Handy–Bessis bounds for the double well x⁶ − 2x⁴ − 0.1x²

A particle on the whole line has H = ½p² + V, with V = x⁶ − 2x⁴ − 0.1x² and ħ = m = 1. V has local minima of −1.32 at x ≈ ±1.17; a local maximum of 0 at x = 0. Bound the lowest level, E₀.

Bounds, including derived ones, are rounded outwards (lower ones down, upper ones up). Widths come from the printed numbers.

The lowest state has no node, so μₜ = ∫xᵗψ dx are the moments of a positive measure. For a test function h, (H − E)h = R with
  R = −0.5h″ + (x⁶ − 2x⁴ − 0.1x² − E)h.
At E = E₀, ∫Rψ dx = 0. Taking h = xᵗ for even t gives
  μₜ₊₆ − 2μₜ₊₄ − 0.1μₜ₊₂ − Eμₜ − 0.5t(t − 1)μₜ₋₂ = 0
With μ₀ = 1, in terms of E, μ₂ and μ₄,
  μ₆ = E + 0.1μ₂ + 2μ₄
  μ₈ = 1 + 2E + 0.2μ₂ + Eμ₂ + 4.1μ₄
  μ₁₀ = 2 + 4.1E + 6.41μ₂ + 2Eμ₂ + 8.4μ₄ + Eμ₄
  μ₁₂ = 4.1 + 8.4E + E² + 12.84μ₂ + 4.2Eμ₂ + 32.21μ₄ + 4Eμ₄
  μ₁₄ = 8.4 + 46.21E + 4E² + 29.121μ₂ + 8.8Eμ₂ + E²μ₂ + 121.26μ₄ + 12.2Eμ₄

Their Hankel matrix must be positive. For instance,
  μ₂μ₆ − μ₄² = Eμ₂ + 0.1μ₂² + 2μ₂μ₄ − μ₄² ≥ 0
  μ₄μ₈ − μ₆² = −E² − 0.2Eμ₂ + μ₄ − 2Eμ₄ − 0.01μ₂² − 0.2μ₂μ₄ + Eμ₂μ₄ + 0.1μ₄² ≥ 0
Where that fails, some h has R > 0, which the integral above forbids at E₀. At E = −0.4,
  h = x⁶ − 7x⁴ + 7x² + 24
  h″ = 30x⁴ − 84x² + 14
  R = x¹² − 9x¹⁰ + 20.9x⁸ + 11.1x⁶ − 66.5x⁴ + 42.4x² + 2.6
R is positive, with minimum 0.75 at x ≈ ±1.12. As h > 0 too, the local energy E + R/h exceeds E, and E₀ > −0.4 (Barta).
At E = 0.7,
  h = x⁶ − 20x⁴ + 150x² − 250
  h″ = 30x⁴ − 240x² + 300
  R = x¹² − 22x¹⁰ + 189.9x⁸ − 548.7x⁶ + 484x⁴ + 40x² + 25
R is positive, with minimum 25 at x = 0. Here h changes sign at x ≈ ±1.51. Kept only where h < 0, so that hR < 0, the test function is a trial state of energy below E, so E₀ < 0.7.
The table has the best bounds found as more moments are used, each with an exactly checked h. Diagonalization guides the search for E. The interval's width is relative to the first excitation energy, E₁ − E₀ ≈ 0.800.

moments up to | largest parity block | E₀ | width | seconds
x⁶ | 2 | ≥ −1.33 | — | 0.03
x⁸ | 3 | ≥ −1.33 | — | 0.03
x¹⁰ | 3 | ≥ −1.14 | — | 0.03
x¹² | 4 | [−0.26, 0.51] | 0.96 | 0.04
x¹⁴ | 4 | [−0.25, 0.26] | 0.64 | 0.04
x¹⁶ | 5 | [−0.25, 0.10] | 0.44 | 0.05
x²⁰ | 6 | [−0.018, 0.046] | 0.080 | 0.05
x²⁴ | 7 | [0.0017, 0.012] | 0.013 | 0.06
x²⁸ | 8 | [0.0049, 0.00718] | 0.0029 | 0.08
x³² | 9 | [0.00666, 0.00717] | 6.4×10⁻⁴ | 0.09
x⁴⁰ | 11 | [0.006759, 0.0067684] | 1.2×10⁻⁵ | 0.1

Any positive factor may multiply both the measure and the test function, which changes the recursion. With moments up to x²⁰, and factors scaled to the diagonalized state's size:

factor | E₀ | width
exp(−0.2x²) | [−0.004, 0.051] | 0.069
exp(−0.5x²) | [−0.007, 0.024] | 0.039
exp(−x²) | [−0.018, 0.0111] | 0.036
exp(−0.08x⁴) | [0.0044, 0.018] | 0.017
exp(−0.2x⁴) | [0.0039, 0.0078] | 0.0049
exp(−0.5x⁴) | ≤ 0.0110 | —

With the factor exp(−0.2x⁴),
  R = −0.5h″ + 0.8x³h′ + (0.68x⁶ − 2x⁴ + 1.1x² − E)h
  0.68μₜ₊₆ − 2μₜ₊₄ + 0.1(8t + 11)μₜ₊₂ − Eμₜ − 0.5t(t − 1)μₜ₋₂ = 0
At E = 0,
  h = x⁸ − 8x⁶ + 13.9x⁴ − 0.1x² + 88
  h′ = 8x⁷ − 48x⁵ + 55.6x³ − 0.2x
  h″ = 56x⁶ − 240x⁴ + 166.8x² − 0.2
  R = 0.68x¹⁴ − 7.44x¹² + 32.952x¹⁰ − 75.068x⁸ + 91.81x⁶ − 56.27x⁴ + 13.4x² + 0.1
R is positive, with minimum 0.056 at x ≈ ±0.894. Also h > 0, so E₀ > 0.
At E = 0.013,
  h = x¹⁰ − 20x⁸ + 126x⁶ − 207x⁴ + 8x² − 1230
  h′ = 10x⁹ − 160x⁷ + 756x⁵ − 828x³ + 16x
  h″ = 90x⁸ − 1120x⁶ + 3780x⁴ − 2484x² + 16
  R = 0.68x¹⁶ − 15.6x¹⁴ + 134.78x¹² − 542.773x¹⁰ + 1118.1x⁸ − 1184.138x⁶ + 594.291x⁴ − 111.104x² + 7.99
R is positive, with minimum 1.2 at x ≈ ±0.384. Here h changes sign at x ≈ ±2.23, so E₀ < 0.013.

moments up to | E₀ with this factor | width | seconds
x⁶ | ≥ −0.58 | — | 0.03
x⁸ | [−0.20, 0.34] | 0.68 | 0.03
x¹⁰ | [−0.20, 0.23] | 0.54 | 0.03
x¹² | [−0.20, 0.08] | 0.35 | 0.04
x¹⁴ | [0.001, 0.08] | 0.099 | 0.04
x¹⁶ | [0.001, 0.0109] | 0.012 | 0.04
x²⁰ | [0.0039, 0.0078] | 0.0049 | 0.05
x²⁴ | [0.00655, 0.00684] | 3.6×10⁻⁴ | 0.06
x²⁸ | [0.006734, 0.006775] | 5.1×10⁻⁵ | 0.07
x³² | [0.0067613, 0.0067651] | 4.8×10⁻⁶ | 0.09
x⁴⁰ | [0.006764179, 0.006764219] | 5.0×10⁻⁸ | 0.1

Perturbation theory about the oscillator 2x², whose lowest state is exp(−x²), multiplies that state by 1 + h₁ + h₂ + …, with
  h₁ = (639x² + 90x⁴ − 80x⁶)/960
  h₂ = (394551x² + 399141x⁴ + 48780x⁶ − 83340x⁸ − 2880x¹⁰ + 6400x¹²)/1843200
Its partial sums, of the terms as rounded, compare with the best bounds on E₀ as follows.

order | energy term | sum | (sum − nearer bound)/(E₁ − E₀)
0 and 1 | 107/320 ≈ 0.334 | 0.334 | 0.41
2 | ≈ −0.214 | 0.120 | 0.14
3 | ≈ 0.020 | 0.140 | 0.17
4 | ≈ −1.432 | −1.292 | −1.6
5 | ≈ 27.584 | 26.292 | 33

Let E* be the lowest level for odd states. With test functions x exp(−0.2x⁴) h,
  R = −0.5h″ + (0.8x³ − x⁻¹)h′ + (0.68x⁶ − 2x⁴ + 1.9x² − E)h
  0.68μₜ₊₆ − 2μₜ₊₄ + 0.1(8t + 19)μₜ₊₂ − Eμₜ − 0.5t(t + 1)μₜ₋₂ = 0
  μ₆ = (50E − 95μ₂ + 100μ₄)/34
  μ₈ = (2550 + 2500E − 4750μ₂ + 850Eμ₂ + 2025μ₄)/578
  μ₁₀ = (255000 + 33250E + 225825μ₂ + 85000Eμ₂ − 231000μ₄ + 28900Eμ₄)/19652
At E = 0.75,
  h = x⁸ − 7x⁶ + 15x⁴ − 23x² + 90
  h′ = 8x⁷ − 42x⁵ + 60x³ − 46x
  h″ = 56x⁶ − 210x⁴ + 180x² − 46
  R = 0.68x¹⁴ − 6.76x¹² + 32.5x¹⁰ − 93.29x⁸ + 152.95x⁶ − 124.75x⁴ + 38.25x² + 1.5
R is positive, with minimum 1.1 at x ≈ ±0.977. Also h > 0, so E* > 0.75.
At E = 0.813,
  h = x¹⁰ − 14x⁸ + 69x⁶ − 128x⁴ + 190x² − 757
  h′ = 10x⁹ − 112x⁷ + 414x⁵ − 512x³ + 380x
  h″ = 90x⁸ − 784x⁶ + 2070x⁴ − 1536x² + 380
  R = 0.68x¹⁶ − 11.52x¹⁴ + 84.82x¹² − 342.053x¹⁰ + 803.882x⁸ − 1099.657x⁶ + 834.064x⁴ − 312.77x² + 45.441
R is positive, with minimum 0.53 at x ≈ ±1.23. Here h changes sign at x ≈ ±2.24, so E* < 0.813.
Moments up to x⁴⁰ put E* in [0.80626780, 0.806267885], and E* − E₀ in [0.799503581, 0.799503706].